The scattering length of the tail 1/r⁶ + 4/r¹⁰ outside a hard core in the s wave, bounded by its Born series

In the continuum in three dimensions, H = −∇² + g v(r) (ħ = 1, mass ½), with v(r) = 1/r⁶ + 4/r¹⁰ outside a hard core at r = 1, where the wavefunction vanishes. At zero energy and ℓ = 0 the radial function R approaches 1 − a/r. How tightly do N Born terms confine a at g = −8.9 and g = 80, and what changes with ℓ = 1?

Bounds are rounded outwards (lower ones down, upper ones up), as is the limit on the eigenvalues x, but coefficients in formulas go to the nearest. Percentages, except shares of μ, come from the printed numbers.

Expand r R = Σ(−g)ⁿfₙ from the free solution f₀ = r − 1. Later orders are bounded and solve −fₙ₊₁″ = v fₙ with fₙ₊₁(1) = 0. Then a = 1 + m₀g − m₁g² + m₂g³ − …, with mₙ = fₙ₊₁(∞).

v f₀ = 1/r⁵ − 1/r⁶ + 4/r⁹ − 4/r¹⁰
f₁ = 31/630 − 1/(12r³) + 1/(20r⁴) − 1/(14r⁷) + 1/(18r⁸)
m₀ = 31/630 ≈ 0.04920635
v f₁ = 31/(630r⁶) − 1/(12r⁹) + 311/(1260r¹⁰) − 17/(42r¹³) + 23/(90r¹⁴) − 2/(7r¹⁷) + 2/(9r¹⁸)
f₂ = 716389/275675400 − 31/(12600r⁴) + 1/(672r⁷) − 311/(90720r⁸) + 17/(5544r¹¹) − 23/(14040r¹²) + 1/(840r¹⁵) − 1/(1224r¹⁶)
m₁ = 716389/275675400 ≈ 0.002598669
m₂ ≈ 0.0001685314, m₃ ≈ 0.00001126810, m₄ ≈ 7.579080×10⁻⁷, m₅ ≈ 5.104333×10⁻⁸, m₆ ≈ 3.438627×10⁻⁹

These are moments of a positive measure μ on the eigenvalues x of the Birman–Schwinger kernel K = √v (−∇²)⁻¹ √v, and a − 1 = ∫ g dμ/(1 + gx). Here Tr K = 19/180 ≈ 0.10556 and Tr K² = 8669/1790100 ≈ 0.0048427, which exceeds each x², so 0 < x < 1/14.3. For g > −14.3, Jensen's inequality for dμ shows that 1 + (31g/630)/(1 + 0.0528117g) is below a for repulsion and above it for attraction. For x dμ it gives a ≤ 1 + 31g/630 − 0.00259867g²/(1 + 0.0648530g). For (1 − 14.3x)dμ, whose mean is (m₁ − 14.3m₂)/(m₀ − 14.3m₁) ≈ 0.0156632, it gives a ≥ 1 + 0.0155221g/(1 + 0.0156632g) + 0.0336843g/(1 + 10g/143). With m₀m₂ − m₁² ≈ 1.5397×10⁻⁶, m₀m₃ − m₁m₂ ≈ 1.1650×10⁻⁷ and m₁m₃ − m₂² ≈ 8.7922×10⁻¹⁰, the two-point Gauss rule sharpens the first formula to 1 + (31g/630 + 0.00112455g²)/(1 + 0.0756654g + 0.000571023g²). Decimals are shown rounded, while these formulas, the Born sums and the bounds use unrounded ones. The tables use such rules for N moments, fixing nodes at the ends of the range as needed (Radau, Lobatto), and gaps are relative to a − 1 as found by direct integration.

At g = −8.9 the sector has no bound state, since 8.9 < 14.3:
N | Born sum | lower | upper | gap
1 | 0.5621 | −0.160 | 0.563 | 77%
2 | 0.3562 | 0.016 | 0.174 | 17%
3 | 0.2374 | 0.045 | 0.076 | 3.3%
4 | 0.1667 | 0.0548 | 0.06172 | 0.74%
5 | 0.1244 | 0.06022 | 0.061068 | 0.090%
6 | 0.09903 | 0.060996 | 0.06103937 | 0.0046%
Direct integration (uncertified) gives 0.06103869, so the four-term sum misses by 11% and the Gauss rule by 0.073%.

At g = 80 the series diverges, its radius being below m₀/m₁ ≈ 18.94:
N | Born sum | lower | upper | gap
1 | 4.937 | 1.59 | 4.94 | 313%
2 | −11.69 | 1.75 | 2.42 | 63%
3 | 74.59 | 1.95 | 2.25 | 28%
4 | −386.9 | 2.039 | 2.167 | 12%
5 | 2097 | 2.047 | 2.0761 | 2.7%
6 | −11280 | 2.06777 | 2.0745 | 0.63%
7 | 60830 | 2.06796 | 2.06887 | 0.085%
Direct integration (uncertified) gives 2.06872, so the upper bound has 77% of the slack at N = 4.

With ℓ = 1, R approaches r − a/r², r²R = Σ(−g)ⁿfₙ, f₀ = r³ − 1 and −fₙ₊₁″ + 2fₙ₊₁′/r = v fₙ with fₙ₊₁(1) = 0:
v f₀ = 1/r³ − 1/r⁶ + 4/r⁷ − 4/r¹⁰
f₁ = 207/770 − 1/(4r) + 1/(28r⁴) − 1/(10r⁵) + 1/(22r⁸)
m₀ = 207/770 ≈ 0.2688312
m₁ ≈ 0.005512556, m₂ ≈ 0.0002389641, m₃ ≈ 0.00001117860
Now Tr K = 25/308 ≈ 0.081169 and Tr K² = 50453/20277180 ≈ 0.0024882, so 0 < x < 1/20. For g > −20, 1 + 0.174740g/(1 + 0.00462400g) + 0.0940912g/(1 + g/20) ≤ a ≤ 1 + 207g/770 − 0.00551256g²/(1 + 0.0433491g). At g = −8.9 that is −2.131 ≤ a ≤ −2.103, around the integrated −2.1194, a gap of 0.90% instead of 3.3%. The Gauss rule 1 + (207g/770 + 0.00789101g²)/(1 + 0.0498587g + 0.000133484g²) gives a ≤ −2.1183. Numerically, the largest x is 1/20.95 instead of 1/14.84, and its share of μ 38% instead of 75%.